Casimir bounds for Cu₁₅ as a rectified pentagonal prism

All 15 sites are Cu²⁺ (s = 1/2). H = Σ J Sᵢ·Sⱼ over 30 bonds (model values, cm⁻¹):
J = 30 on 1–2, 1–3, 1–15, 2–6, 3–4, 3–12, 4–5, 7–8, 7–15, 9–14, 10–11, 11–12, 12–13, 13–14, 13–15
J = −10 on 1–7, 2–3, 2–5, 4–10, 4–12, 5–6, 5–10, 6–7, 6–8, 8–9, 8–14, 9–10, 9–11, 11–13, 14–15
Bound E₀, the lowest of its 32,768 energies, by splitting H into solvable pieces.

Bounds are rounded outwards (lower ones down, upper ones up). Gaps, the slack and its shares come from the printed numbers.

If H is a sum of pieces, E₀ is at least the sum of their lowest eigenvalues. S(A) sums the spins on the sites A, so S(A)² = Σ s(s+1) + 2Σ Sᵢ·Sⱼ. Two such spins of sizes a and b, coupled to c (written a ⊗ b → c), have S(A)·S(B) = [c(c+1) − a(a+1) − b(b+1)]/2. Images are under the 5 symmetries generated by (1 3 12 13 15)(2 4 11 14 7)(5 10 9 8 6).

Minimizing each bond, E₀ ≥ −15×30×(1/2)×(1/2 + 1) − 15×10×(1/2)×(1/2) = −375. That would need S₁·S(2,3,15) = −3×0.75 = −2.25, below its minimum −1.25.

A star is a site with some of its neighbours. A linear program shares the couplings among stars:
  15 S₁·S(3,15) ≥ −15×(1/2)×(1 + 1) = −15; likewise S₃·S(1,12), S₁₂·S(3,13), S₁₃·S(12,15) and S₁₅·S(1,13)
  30 S₂·S(1,6) ≥ −30×(1/2)×(1 + 1) = −30; likewise S₄·S(3,5), S₇·S(8,15), S₁₁·S(10,12) and S₁₄·S(9,13)
  −10 S₁·S₇ ≥ −10×(1/2)×(1/2) = −2.5; likewise S₂·S₃, S₄·S₁₂, S₁₁·S₁₃ and S₁₄·S₁₅
  −10 S₂·S₅ ≥ −10×(1/2)×(1/2) = −2.5; likewise S₄·S₁₀, S₆·S₇, S₈·S₁₄ and S₉·S₁₁
  −10 S₅·S₆ ≥ −10×(1/2)×(1/2) = −2.5; likewise S₅·S₁₀, S₆·S₈, S₈·S₉ and S₉·S₁₀
Pairs in several pieces get their full J: 2×15 = 30 on 1–3 (and pairs equivalent by symmetry). So E₀ ≥ −5×15 − 5×30 − 5×2.5 − 5×2.5 − 5×2.5 = −262.5. Triangles such as S(1,2,3)² gain nothing. Bicliques such as S(1,6)·S(2,7) gain nothing.

S(A)², S(B)² and S(A)·S(B) commute, so mixed pieces are solvable too, bonded or not:
  15 S₁·S(2,3,15) ≥ −15×(1/2)×(3/2 + 1) = −18.75; likewise S₃·S(1,4,12), S₁₂·S(3,11,13), S₁₃·S(12,14,15) and S₁₅·S(1,7,13)
  7.5 S(1,2,6)² ≥ 7.5×(1/2)×(3/2) = 5.625; likewise S(3,4,5)², S(7,8,15)², S(9,13,14)² and S(10,11,12)²
  −10 S₅·S(2,6) + 2.5 S(2,6)² is least at 1/2 ⊗ 1 → 3/2: −10×0.5 + 2.5×2 = 0 [5 images]
  −15 S₁·S₆ ≥ −15×(1/2)×(1/2) = −3.75; likewise S₃·S₅, S₈·S₁₅, S₉·S₁₃ and S₁₀·S₁₂
  −10 S₁·S₇ ≥ −10×(1/2)×(1/2) = −2.5; likewise S₂·S₃, S₄·S₁₂, S₁₁·S₁₃ and S₁₄·S₁₅
  10 S₂·S₆ ≥ −10×(1/2)×(1/2 + 1) = −7.5; likewise S₄·S₅, S₇·S₈, S₉·S₁₄ and S₁₀·S₁₁
Pairs in several pieces get their full J: 2×15 = 30 on 1–2, 1–3; 15 − 15 = 0 on 1–6; 15 + 10 + 5 = 30 on 2–6 (and pairs equivalent by symmetry). Subtract the squares' s(s+1) terms, 137.5×0.75 = 103.125. So E₀ ≥ −5×18.75 + 5×5.625 − 5×3.75 − 5×2.5 − 5×7.5 − 103.125 = −237.5.

Any state's mean energy bounds E₀ from above. A collinear state with 2, 3, 5, 7, 9, 11, 13 down frustrates 1–7, 1–15, 5–6, 5–10, 6–7, 8–9, 9–10 and gives −14×7.5 − 9×2.5 + 6×2.5 + 7.5 = −105. In a coupled state Sᵢ acts as gᵢS(A) (projection theorem), with g = 1 at first. Joining A to B adds the energy K times the product S(A)·S(B), where K = Σ J gᵢgⱼ over the bonds between them:
  Align S(1,6) to 1: g = 1/2.
  Align S(9,13) to 1: g = 1/2.
  Align S(10,12) to 1: g = 1/2.
  Align S(14,15) to 1: g = 1/2, inner bonds −10×0.25 = −2.5.
  S(1,6) with S₂, 1 ⊗ 1/2 → 1/2: product (0.75 − 2 − 0.75)/2 = −1, K = 2×30×(1/2) = 30, energy −30; g scales by (2 − 1)/0.75 = 4/3 and −1/3.
  S(10,12) with S₁₁, 1 ⊗ 1/2 → 1/2: product (0.75 − 2 − 0.75)/2 = −1, K = 2×30×(1/2) = 30, energy −30; g scales by (2 − 1)/0.75 = 4/3 and −1/3.
  S₇ with S₈, 1/2 ⊗ 1/2 → 0: product (0 − 0.75 − 0.75)/2 = −0.75, K = 30, energy −22.5.
  S₄ with S₅, 1/2 ⊗ 1/2 → 0: product (0 − 0.75 − 0.75)/2 = −0.75, K = 30, energy −22.5.
  S(1,2,6) with S(10,11,12), 1/2 ⊗ 1/2 → 1: product (2 − 0.75 − 0.75)/2 = 0.25, K = 0, energy 0; g scales by 1/2 and 1/2.
  S(9,13) with S(14,15), 1 ⊗ 1 → 0: product (0 − 2 − 2)/2 = −2, K = 3×30×(1/2)×(1/2) = 22.5, energy −45.
  S(1,2,6,10,11,12) with S₃, 1 ⊗ 1/2 → 1/2: product (0.75 − 2 − 0.75)/2 = −1, K = 2×30×(1/3) − 10×(−1/6) = 65/3, energy −65/3.
So E₀ ≤ −2.5 − 2×30 − 2×22.5 − 45 − 65/3 = −1045/6, with S = 1/2 carried by S(1,2,3,6,10,11,12).

method | certified E₀ | relative gap to −196.18
30 bonds | ≥ −375.00 | 91%
+ 165 stars | ≥ −262.50 | 34%
+ 10 triangles | ≥ −262.50 | 34%
+ 5 bicliques | ≥ −262.50 | 34%
30 pieces as above | ≥ −237.50 | 21%
best mixed pieces found on pairs, ≤ 6 connected sites, stars or bicliques (0.3 s) | ≥ −230.97 | 18%
SDP, ⟨O†O⟩ ≥ 0 for O linear in the spins (21 moments, <0.1 s) | ≥ −350.21 | 79%
SDP, O quadratic (840 moments, 2 s) | ≥ −201.97 | 3.0%
collinear | ≤ −105.00 | 46%
coupled | ≤ −174.16 | 11%
matrix-product state (70 multiplets kept, S = 1/2, 0.7 s) | ≤ −196.18 | 0

Uncertified ⟨Sᵢ·Sⱼ⟩, averaged over images, in the matrix-product state (coupled state in brackets): −0.313 (−0.300) on 1–2, −0.326 (−0.233) on 1–3, 0.140 (0.083) on 1–7, 0.069 (0.000) on 2–5, −0.620 (−0.600) on 2–6, −0.064 (0.000) on 5–6. The last split's slack, −196.18 + 237.5 = 41.32, divides among its pieces by how far their means in that state (from unrounded correlations) exceed their minima:
piece | mean | minimum | share with images
15 S₁·S(2,3,15) | −14.48 | −18.75 | 52%
10 S₂·S₆ | −6.2 | −7.5 | 16%
−10 S₁·S₇ | −1.4 | −2.5 | 13%
−15 S₁·S₆ | −3.03 | −3.75 | 9%
−10 S₅·S(2,6) + 2.5 S(2,6)² | 0.60 | 0 | 7%
7.5 S(1,2,6)² | 5.90 | 5.625 | 3%